Bounds on BeHe₂⁶⁺ (line with spacings R and 2R, R = 1 bohr) carried over from other molecules

Two electrons move in the continuum around fixed nuclei: He(1), He(2) and Be lie on a line in that order, with spacings R and 2R, where R = 1. In atomic units Ĥ = h₁ + h₂ + 1/r₁₂, with h = −∇²/2 − 2/r_He(1) − 2/r_He(2) − 4/r_Be. Energies omit the nuclear repulsion, 4/1 + 8/2 + 8/3 ≈ 10.667. The point group is C∞v, of whose rotations about the z axis only multiples of 45° are used to sort the states. How well do certified results for other charges and sizes bound the energy E of its lowest singlet and triplet, with no new integral?

Bounds are rounded outwards (lower ones down, upper ones up), with L/κ and its weighted sum rounded down. Percentages come from the printed numbers.

Let another molecule have the certified lower bound L, and fit on some of these centres when enlarged κ times. Scaling gives κT − ΣZ/r + 1/r₁₂ ≥ L/κ with its charges Z, where T is the kinetic energy. From a library of solved molecules of comparable charge and size, a linear program picks some, with weights w that use no more repulsion than Ĥ has (Σw ≤ 1), and leave a share t = 1 − Σwκ ≥ 0 of T. If charges totalling z are still missing, they and tT are bounded like a hydrogenic atom, which costs z²/t for singlets and 5z²/(8t) for triplets. Then E is at least Σ wL/κ less that cost. Each row names a molecule, its charges and the centres that it is put on, and κ is the first two centres' distance here over that in the molecule (rounded up if irrational).

singlets of diatomics | L | κ | Z at He(1) | Z at He(2) | Z at Be | L/κ | w
Be₂⁶⁺ (4, 4) on He(1), Be | −18.805 | 3/2.5 = 1.2 | 4 | 0 | 4 | −15.671 | 0.5
Be₂⁶⁺ (4, 4) on He(2), Be | −18.805 | 2/2.5 = 0.8 | 0 | 4 | 4 | −23.507 | 0.5
weighted sum |  | 1 | 2 | 2 | 4 | −19.5890 | 1

No charge is missing, so E ≥ −19.5890.

singlets of up to three centres | L | κ | Z at He(1) | Z at He(2) | Z at Be | L/κ | w
BeLiH⁶⁺ (1, 3, 4) on He(1), He(2), Be | −17.355 | 1/1 = 1 | 1 | 3 | 4 | −17.355 | 0.5
BeLiH⁶⁺ (3, 1, 4) on He(1), He(2), Be | −16.666 | 1/1 = 1 | 3 | 1 | 4 | −16.666 | 0.5
weighted sum |  | 1 | 2 | 2 | 4 | −17.0105 | 1

No charge is missing, so E ≥ −17.0105. From above, the library's best singlet trial function for this shape, that of BeLiH⁶⁺ (3, 1, 4) on He(1), He(2), Be, with κ = 1, has T ≤ 13.621, 1/r₁₂ ≤ 2.186 and Σ1/r ≥ 0.671 at He(1), 1.009 at He(2) and 7.362 at Be, so E ≤ 13.621 + (2.186 − 2·0.671 − 2·1.009 − 4·7.362) ≤ −17.001.

triplets of diatomics | L | κ | Z at He(1) | Z at He(2) | Z at Be | L/κ | w
Be₂⁶⁺ (4, 4) on He(1), Be | −18.805 | 3/2.5 = 1.2 | 4 | 0 | 4 | −15.671 | 0.5
Be₂⁶⁺ (4, 4) on He(2), Be | −18.805 | 2/2.5 = 0.8 | 0 | 4 | 4 | −23.507 | 0.5
weighted sum |  | 1 | 2 | 2 | 4 | −19.5890 | 1

No charge is missing, so E ≥ −19.5890.

triplets of up to three centres | L | κ | Z at He(1) | Z at He(2) | Z at Be | L/κ | w
BHeH⁶⁺ (2, 1, 5) on He(1), He(2), Be | −18.208 | 1/1 = 1 | 2 | 1 | 5 | −18.208 | 0.5
Li₂He⁶⁺ (2, 3, 3) on He(1), He(2), Be | −14.277 | 1/1 = 1 | 2 | 3 | 3 | −14.277 | 0.5
weighted sum |  | 1 | 2 | 2 | 4 | −16.2425 | 1

No charge is missing, so E ≥ −16.2425. From above, the library's best triplet trial function for this shape, that of BHe₂⁷⁺ (2, 2, 5) on He(1), He(2), Be, with κ = 1.25, has T ≤ 15.328, 1/r₁₂ ≤ 0.579 and Σ1/r ≥ 2.024 at He(1), 2.767 at He(2) and 5.583 at Be, so E ≤ 15.328/1.25² + (0.579 − 2·2.024 − 2·2.767 − 4·5.583)/1.25 ≤ −15.258.

Solving this system directly shows the losses. In brackets is each bound's distance from the direct upper bound, relative to the ionization energy (the ion's ground energy, from a separate trial function, less this level's upper bound: −9.672 + 17.005 = 7.333 for ¹Σ⁺, −9.672 + 15.346 = 5.674 for ³Σ⁺):

spin | direct enclosure | direct, without electron repulsion | carried lower bounds | carried upper bound
singlet | [−17.0055675, −17.0055081] | −19.348 (32%) | −19.5890 (35%), −17.0105 (0.068%) | −17.001 (0.061%)
triplet | [−15.3470346, −15.3469555] | −15.805 (8.1%) | −19.5890 (75%), −16.2425 (16%) | −15.258 (1.6%)

The carried bounds alone put the triplet at least 0.7585 above the singlet.